Which operators carry a lower bound: 3 electrons in 3 orbitals of the radical CC#C[O] with its C1–C2 bond stretched to 2.20 Å

The radical C₃H₃O (SMILES CC#C[O], with its heavy atoms numbered from the left), with its C1–C2 bond stretched from 1.43 to 2.20 Å. Bond lengths in Å: C2–C3 1.25; C3–O 1.19. We keep 3 electrons in 3 localized ROHF/6-31G orbitals of the doublet, and freeze the other 26. Filled in the mean field: 1 = σ(C1–C2). Half filled: 2 = p(C2) + p(C3) − p(O). Empty: 3 = σ*(C1–C2).

Let a_p and b_p remove an up and a down electron from orbital p, and E_pq = a_p†a_q + b_p†b_q. Then H = Σ h_pq E_pq + ½ Σ (pq|rs) (E_pq E_rs − δ_qr E_ps) is defined by these rounded integrals, with h_pq = h_qp and (pq|rs) = (qp|rs) = (rs|pq). Any others are set to zero. That can drop small repulsion integrals, apart from their mean field, which we add to h. With that and the rounding, this H is only a model of the active space. Energies are in millihartree.
h11 = −1410, h22 = −1073, h33 = −959, h13 = 162
(11|11) = 528, (11|22) = 362, (11|33) = 476, (22|22) = 435, (22|33) = 293, (33|33) = 551
(12|12) = 34, (13|13) = 141, (23|23) = 14
(11|13) = −70, (22|13) = −102, (33|13) = 43
(12|23) = −21

E₀ is the lowest energy of this finite-basis H for N↑ = 2 up and N↓ = 1 down electrons. Write u_p = a_p†a_p and d_p = b_p†b_p for the occupations. ⟨H⟩ is linear in the moments, the expectation values of normal-ordered products, which make up the reduced density matrices (RDMs). As H is real, we can take the state to be real, so that a product and its adjoint have the same moment. Minimizing ⟨H⟩ over all values of the moments that meet a chosen set of necessary conditions is a semidefinite program, and gives a lower bound (the variational 2-RDM method, or bootstrap).

The N-representability conditions that we impose are:
- Sum rules: ⟨(N↑ − 2)X⟩ = ⟨(N↓ − 1)X⟩ = 0, where X is 1, a_p†a_q or b_p†b_q.
- Box bounds: a product of occupations has a moment between 0 and 1, and any other moment is within ±0.5.
- ⟨A†A⟩ ≥ 0 for each single operator A that is a product of one or two creators or annihilators.
- The square O†O has ⟨O†O⟩ ≥ 0 for every real combination O of the operators in a chosen basis, so that their moment matrix ⟨A†B⟩ is positive semidefinite. It has a block for each way of changing N↑ and N↓: a†a (with b†b and 1), a†b, b†a, aa, ba, bb, a†a†, a†b†, b†b†, a, b, a† and b†. Complete blocks give the P (pair), Q (hole pair) and G (particle–hole) conditions.

This H is small enough to diagonalize, so we do that first. To make a trial state, we take the main kets of the exact lowest state, and optimize and round their amplitudes. This trial state, which we don't normalize, gives an upper bound. In its kets, pq creates the singlet pair a_p†b_q† + a_q†b_p†, pp creates a_p†b_p†, and a lone p creates a_p†.
ψ = 100|11 2⟩ − 18|33 2⟩ − 9|23 1⟩
Its energy is U ≈ −2703.786, and its correlation energy, counted from its first ket, is 29. The orbitals hold 1.92, 1.00 and 0.08 electrons. By the gap we mean U minus the lower bound, and by a gain or loss a rise or fall of the lower bound. We also use E₀ to judge our progress and decide when to stop.

We start with all 79 operators in the basis. The bound is then −2703.810, and the gap is 0.024. Adding the T1 and T2 conditions as well, ⟨O†O + OO†⟩ ≥ 0 for every cubic O, would leave 0.024. The question is which of our operators the bound needs, if we let the gap grow to a limit of about 1.5. Choices are made before rounding, and ties or very near ties are broken arbitrarily. Gains, losses and computed bounds follow from the rounded gaps, so a very small gain or loss shows as zero. Moments, matrix entries, weights and other diagnostics are each rounded from unrounded values, so they can disagree in the last digits, or show as zero when small. Numbers are computed in floating point unless they are called proved. Proved bounds are rounded outwards, and the windows between them come from the printed numbers, as do percentages. By the minimizer we mean the optimal moments, taken near their analytic centre if they aren't unique.

Leaving aside the smallest blocks:
block | operators | gap without it | gap with no other block
a†a | 19 | 0.024 | 5.41
a†b | 9 | 0.024 | 0.024
b†a | 9 | 0.024 | 407
ba | 9 | 0.024 | 21.13
a†b† | 9 | 0.024 | 92.9

The dual solution is a certificate: it writes ⟨H⟩ as the bound plus nonnegative terms, such as weighted squares. A term's slack is its value in ψ, so the slacks add up to the gap and show where the bound, or ψ, falls short. In a tight certificate, an operator's square can therefore have a large weight only if the operator nearly annihilates ψ. A certificate's split into squares isn't unique, so squares that we quote in different places can come from different splits.

These are some of the certificate's main squares:
weight | operator | slack
475 | a1†b3 − 0.18 a3†b3 − 0.17 a3†b1 + 0.12 a1†b1 + … | 0.009
146 | b3a3 + 0.31 b1a3 + 0.26 b3a1 + 0.16 b1a1 + … | 0.004
118 | a3†b3 − 0.2 a2†b2 − 0.11 a3†b1 | <0.0001
88 | a1†b1† + 0.19 a3†b3† + 0.16 a2†b2† + … | 0.001
54 | b1†b3 + 0.32 a1†a3 + 0.24 u3 − 0.32 + … | 0.001
47 | a1†a3 + 0.18 b3†b1 + 0.12 u1 − 0.17 + … | 0.001
To see why a1†b3 and a3†b1 go together, note that a1†b3|33 2⟩ = −a3†b1|11 2⟩. These kets have amplitudes −18 and 100 in ψ, so they cancel in a1†b3 − 0.18 a3†b1. Its square averages to 0 in ψ, against 0.031 for a1†b3 alone.
Note that b3a3|33 2⟩ = b1a1|11 2⟩. These kets have amplitudes −18 and 100 in ψ, so they cancel in b3a3 + 0.18 b1a1. Its square averages to 0 in ψ, against 0.031 for b3a3 alone.
Note that a3†b3|23 1⟩ = −a3†b1|11 2⟩. These kets have amplitudes −9 and 100 in ψ, so they cancel in a3†b3 − 0.09 a3†b1. Its square averages to 0 in ψ, against 0.0077 for a3†b3 alone.

We first remove the whole of blocks a†b, b†a, aa, ba, bb, a†a†, b†b†, a, b, a† and b†, which leaves a gap of 0.024. We then try removing each operator in turn, and drop u2, a3†a2, b1†b2 and d2, which add little. That leaves a gap of 0.024. From here we remove one operator at a time. Removing an operator is like adding an infinite ε to its diagonal entry in the moment matrix. As ε grows, the bound falls at the rate Z, the operator's diagonal entry in the certificate's Gram matrix. But Z shrinks as other operators take over, at first over the range r = −Z/(dZ/dε). So Zr is a rough guide to the loss. It is usually too low, and far too low if the others can't take over fully. One extra solve gives Z and r for every operator, from the interior-point solver's Hessian on the central path at a barrier weight of gap/200. The first time, we try every removal by solving again. After that we try the four with the least Zr, five at random, and those that lost least when last tried. We take the one that loses least, and the tables show it with a random sample of the others that we tried.

With 24 operators left, the gap is 0.024. We try 24 removals, and show 6.
operator | Z | r | Zr | loss
a1†a2 | 0.56 | 0.0019 | 0.001 | 0.006
b2†b1 | 0.69 | 0.0046 | 0.003 | 0.291
a2†b1† | 155 | 0.000074 | 0.011 | 5.16
a2†b2† | 76 | 0.000020 | 0.002 | 31.2
a3†b1† | 23 | 0.00019 | 0.004 | 21.04
a3†b3† | 5.3 | 0.0089 | 0.047 | 4.52
We remove a1†a2.
The new minimizer has ⟨u2u3⟩ = 0.0322 (0.0309 in ψ) and ⟨a2†b2†b3a3⟩ = −0.0006 (0.0000 in ψ; coefficient 28 in ⟨H⟩, counting every term with this moment). For A = a2†a3, B = b3†b2, C = a1†a2 and D = b2†b1,
⟨A†A⟩ = ⟨u3⟩ − ⟨u2u3⟩ = 0.00835
⟨A†B⟩ = ⟨a2†b2†b3a3⟩ = −0.00063, ⟨B†B⟩ = ⟨d2⟩ − ⟨d2d3⟩ = 0.00835
⟨A†C⟩ = 0, ⟨B†C⟩ = ⟨a1†b2†b3a2⟩ = 0.01629, ⟨C†C⟩ = ⟨u2⟩ − ⟨u1u2⟩ = 0.0322
⟨A†D⟩ = ⟨a2†b1†b2a3⟩ = 0.0889, ⟨B†D⟩ = 0, ⟨C†D⟩ = ⟨a1†b1†b2a2⟩ = 0.0001, ⟨D†D⟩ = ⟨d1⟩ − ⟨d1d2⟩ = 0.952
So O = A + 0.9B − 0.4C − 0.1D has ⟨O†O⟩ = −0.00085, against 0.00017 in ψ.

With 23 operators left, the gap is 0.030. We try 10 removals, and show 8.
operator | Z | r | Zr | loss
a1†a3 | 305 | 0.0018 | 0.55 | 15.80
a2†a1 | 3.9 | 0.00028 | 0.001 | 0.019
u3 | 38 | 0.00063 | 0.024 | 3.68
b2†b3 | 1.0 | 0.0012 | 0.001 | 0.602
a1†b3† | 24 | 0.00038 | 0.009 | 0.186
a2†b2† | 51 | 0.000086 | 0.004 | 55.1
a2†b3† | 32 | 0.0023 | 0.074 | 0.101
a3†b1† | 23 | 0.00026 | 0.006 | 21.04
We remove a2†a1.
The new minimizer has ⟨u2a1†a3⟩ = −0.0187 (−0.0154 in ψ; coefficient −162 in ⟨H⟩) and ⟨a2†b3†b2a3⟩ = 0.0057 (0.0077 in ψ; coefficient 28 in ⟨H⟩). For A = a2†a3, B = a2†a1, C = b2†b3 and D = b2†b1,
⟨A†A⟩ = ⟨u3⟩ − ⟨u2u3⟩ = 0.00844
⟨A†B⟩ = ⟨a1†a3⟩ − ⟨u2a1†a3⟩ = 0, ⟨B†B⟩ = ⟨u1⟩ − ⟨u1u2⟩ = 0.0084
⟨A†C⟩ = ⟨a2†b3†b2a3⟩ = 0.0057, ⟨B†C⟩ = ⟨a1†b2†b3a2⟩ = 0.0160, ⟨C†C⟩ = ⟨d3⟩ − ⟨d2d3⟩ = 0.0398
⟨A†D⟩ = ⟨a2†b1†b2a3⟩ = 0.0885, ⟨B†D⟩ = ⟨a1†b2†b1a2⟩ = 0.0001, ⟨C†D⟩ = ⟨b1†b3⟩ − ⟨d2b1†b3⟩ = 0.0854, ⟨D†D⟩ = ⟨d1⟩ − ⟨d1d2⟩ = 0.952
So O = A − 0.8B + 0.4C − 0.13D has ⟨O†O⟩ = −0.0013, against 0.00002 in ψ.

With 22 operators left, the gap is 0.049. We try 10 removals, and show 8.
operator | Z | r | Zr | loss
u1 | 60 | 0.0021 | 0.13 | 0.318
u3 | 37 | 0.00086 | 0.032 | 3.70
d1 | 27 | 0.00061 | 0.016 | 0.402
b2†b1 | 1.2 | 0.58 | 0.70 | 0.396
b2†b3 | 0.60 | 0.86 | 0.52 | 0.584
a1†b3† | 25 | 0.00060 | 0.015 | 21.05
a2†b2† | 51 | 0.00016 | 0.008 | 76.1
a2†b3† | 36 | 0.028 | 1.0 | 20.57
We remove u1, which counts the up electrons in σ(C1–C2). That makes d1 matter more: its loss rises from 0.402 to 0.732.
The new minimizer has ⟨d3a1†a3⟩ = −0.0180 (−0.0154 in ψ; coefficient 86 in ⟨H⟩) and ⟨d3⟩ = 0.0397 (0.0386 in ψ). For A = d3, B = u1, C = a1†a3 and D = 1,
⟨A†A⟩ = ⟨d3⟩ = 0.03974
⟨A†B⟩ = ⟨u1d3⟩ = 0.00744, ⟨B†B⟩ = ⟨u1⟩ = 0.9669
⟨A†C⟩ = ⟨d3a1†a3⟩ = −0.01798, ⟨B†C⟩ = ⟨a1†a3⟩ = −0.0192, ⟨C†C⟩ = ⟨u3⟩ − ⟨u1u3⟩ = 0.0331
⟨A†D⟩ = ⟨d3⟩ = 0.03974, ⟨B†D⟩ = ⟨u1⟩ = 0.96689, ⟨C†D⟩ = ⟨a1†a3⟩ = −0.0192, ⟨D†D⟩ = 1
So O = A + 0.9B + 0.5C − 0.9D has ⟨O†O⟩ = −0.0013, against 0.00031 in ψ.

With 21 operators left, the gap is 0.367. We try 10 removals, and show 7.
operator | Z | r | Zr | loss
a1†a3 | 312 | 0.024 | 7.5 | 15.55
b2†b1 | 1.2 | 0.27 | 0.32 | 0.447
b2†b3 | 0.77 | 0.19 | 0.15 | 0.665
b3†b2 | 1.1 | 0.054 | 0.059 | 0.560
a2†b2† | 65 | 0.00056 | 0.036 | 76.0
a3†b1† | 45 | 0.00083 | 0.037 | 21.08
a3†b2† | 1.1 | 0.21 | 0.23 | 0.860
We remove b2†b1. That makes a3†b2† matter more: its loss rises from 0.860 to 18.66.
The new minimizer has ⟨a2†b3†b2a3⟩ = −0.016 (0.008 in ψ; coefficient 28 in ⟨H⟩). For A = a2†a3, B = b2†b3 and C = b2†b1,
⟨A†A⟩ = ⟨u3⟩ − ⟨u2u3⟩ = 0.012
⟨A†B⟩ = ⟨a2†b3†b2a3⟩ = −0.016, ⟨B†B⟩ = ⟨d3⟩ − ⟨d2d3⟩ = 0.040
⟨A†C⟩ = ⟨a2†b1†b2a3⟩ = 0.107, ⟨B†C⟩ = ⟨b1†b3⟩ − ⟨d2b1†b3⟩ = 0.086, ⟨C†C⟩ = ⟨d1⟩ − ⟨d1d2⟩ = 0.95
So O = A + 0.6B − 0.2C has ⟨O†O⟩ = −0.018, against 0.014 in ψ.

With 20 operators left, the gap is 0.814. We try 10 removals, and show 7.
operator | Z | r | Zr | loss
a3†a1 | 10 | 0.26 | 2.6 | 9.66
d1 | 43 | 0.0034 | 0.15 | 0.516
b2†b3 | 1.9 | 0.051 | 0.10 | 0.263
b3†b1 | 10 | 0.10 | 1.0 | 2.52
a1†b3† | 12 | 0.0044 | 0.053 | 21.17
a2†b2† | 118 | 0.00040 | 0.047 | 76.1
a3†b1† | 36 | 0.00086 | 0.031 | 21.01
We remove b2†b3.
The new minimizer has ⟨a2†b3†b2a3⟩ = −0.089 (0.01 in ψ; coefficient 28 in ⟨H⟩), ⟨u3⟩ = 0.05, ⟨d3⟩ = 0.04, ⟨u2u3⟩ = 0.03 and ⟨d2d3⟩ = 0. For O = a2†a3 + 0.9 b2†b3,
⟨O†O⟩ = [⟨u3⟩ − ⟨u2u3⟩] + 0.81[⟨d3⟩ − ⟨d2d3⟩] + 1.8⟨a2†b3†b2a3⟩ = 0.020 + 0.032 − 0.160 = −0.108, against 0.053 in ψ.

With 19 operators left, the gap is 1.077. We try 8 removals, and show 7.
operator | Z | r | Zr | loss
a1†a3 | 313 | 0.025 | 7.8 | 17.33
a2†a3 | 8.1 | 0.021 | 0.17 | 0.281
d1 | 29 | 0.0035 | 0.10 | 0.416
b3†b2 | 8.0 | 0.022 | 0.18 | 0.281
a2†b2† | 122 | 0.00082 | 0.10 | 76.1
a3†b1† | 30 | 0.0010 | 0.030 | 20.97
a3†b2† | 3.1 | 9.2 | 29 | 32.2
We remove a2†a3.
The new minimizer has ⟨a2†b2†b3a3⟩ = −0.051 (0.00 in ψ; coefficient 28 in ⟨H⟩), ⟨u3⟩ = 0.05, ⟨d2⟩ = 0.01, ⟨u2u3⟩ = 0.03 and ⟨d2d3⟩ = 0. For O = a2†a3 + b3†b2,
⟨O†O⟩ = [⟨u3⟩ − ⟨u2u3⟩] + [⟨d2⟩ − ⟨d2d3⟩] + 2⟨a2†b2†b3a3⟩ = 0.020 + 0.010 − 0.102 = −0.072, against 0.015 in ψ.

Next we remove b3†b2, which leaves a gap of 1.358.

Every removal that we try now would take the gap past our limit, so we stop. A check of all the removals shows that the cheapest, of d1, would raise it to 1.766. We end with these 17 operators, for which the bound is −2705.144 and the gap is 1.358:
Complete blocks: a†b†
Block a†a: 1, a1†a3, a3†a1, u3, d1, b1†b3, b3†b1, d3

Losses don't add. Two operators that can stand in for each other lose more together than the sum, and two that need each other lose less. We try a random 40 of the 111 pairs that share an orbital or a block. These are the three that lose most relative to the sum, the two that lose least, and three more at random:
A | B | without A | without B | without both
1 | a1†a3 | 0.723 | 17.37 | 37.7
1 | d3 | 0.723 | 52.6 | 52.9
a1†a3 | a3†a1 | 17.37 | 9.94 | 65.4
a1†a3 | d3 | 17.37 | 52.6 | 55.2
u3 | b1†b3 | 2.86 | 14.86 | 15.45
u3 | a1†b3† | 2.86 | 22.38 | 88.6
b3†b1 | a3†b3† | 2.38 | 18.23 | 49.8
a2†b3† | a3†b2† | 34.0 | 32.3 | 53.4

For comparison, a greedy search upwards from an empty basis picks these, with the gap after each: b3a1, b1a3 and b3a3 → 356; b1a1 → 228.3; b2a2 → 140.6; b2a1, b1a2, b3a2 and b2a3 → 21.13; a1†b1 and a2†b2 → 11.97; a1†b3 and a3†b1 → 3.11; a1†b2 and a2†b1 → 0.025; a3†b2 → 0.024.

For a proof in whole numbers, we take the conditions that we chose, and leave out operators or split blocks wherever that loses little. We then search for whole numbers near their sum-of-squares certificate for 10⟨H⟩, by lattice reduction and simulated annealing. Each Gram matrix Z below is given by its lower triangle. It is positive semidefinite, since in Gaussian elimination every pivot is positive, and so Σ Z_AB ⟨A†B⟩ ≥ 0.

a1†a3: 3238
b1†b3: 1165 2738
d3: 1353 875 656
1: −899 −971 −493 452
d1: 800 733 417 −368 305
u3: −60 514 58 −146 102 144
b3†b1: 555 235 237 −166 146 0 96
a3†a1: 224 507 165 −182 138 95 45 94
Pivots: 3238, 2319, 26, 18, 0.28, 3.8, 0.01, 0.02

a1†b1†: 2228
a2†b2†: 340 1785
a3†b1†: −663 −210 620
a1†b3†: −683 −210 200 300
a3†b3†: 348 140 −67 −113 63
Pivots: 2228, 1733, 416, 84, 0.04

a2†b1†: 1544
a2†b3†: −1003 682
a1†b2†: 340 −210 79
a3†b2†: −210 140 −45 29
Pivots: 1544, 30, 0.25, 0.01

Single squares, with |O|² = O†O: 1511|a3†b2|² + 1236|a2†b3|²
Sum rules: (N↑ − 2)(−8872 + 3586 u1 − 1620 a1†a3 − 306 u2 + 3096 u3 + 3923 d1 − 34 b1†b3 + 4412 d2 + 5331 d3) + (N↓ − 1)(−1527 − 871 u1 − 1950 a1†a3 − 1847 u2 − 3482 d1 − 1620 b1†b3 − 6167 d2 − 3941 d3)
Subtract the averages of all these from 10⟨H⟩. For example, these coefficients of 10⟨H⟩ split as follows:
⟨a1†a3⟩: 3240 = −1972 (a†a) + 1642 (a†b†) + 3570 (sum rules)
⟨b1†b3⟩: 3240 = −334 (a†a) + 3506 (a†b†) + 68 (sum rules)
⟨u1b1†b3⟩: −1400 = −1366 (a†b†) − 34 (sum rules)
⟨a1†b1†b3a3⟩: 2820 = 2124 (a†a) + 696 (a†b†)
⟨u2b1†b3⟩: −2040 = −2006 (a†b†) − 34 (sum rules)
⟨a2†b1†b2a3⟩: −420 = −420 (a†b†)
The remainder is −27053 + 3⟨d2⟩ + 13⟨u3d1⟩ + 12929⟨d1d2⟩ + 12773⟨d1d3⟩ + 12898⟨d2d3⟩, which by the box bounds is at least −27053.
So E₀ ≥ −27053/10. The computed bound was −2705.144, so this shorter proof gives up 0.156.

With the trial state, we have proved −2705.300 ≤ E₀ ≤ −2703.786, a window of 1.514, or 5.2% of ψ's correlation energy. Our earlier diagonalization gave E₀ ≈ −2703.810, so the lower bound is off by 1.490 and the upper by 0.024.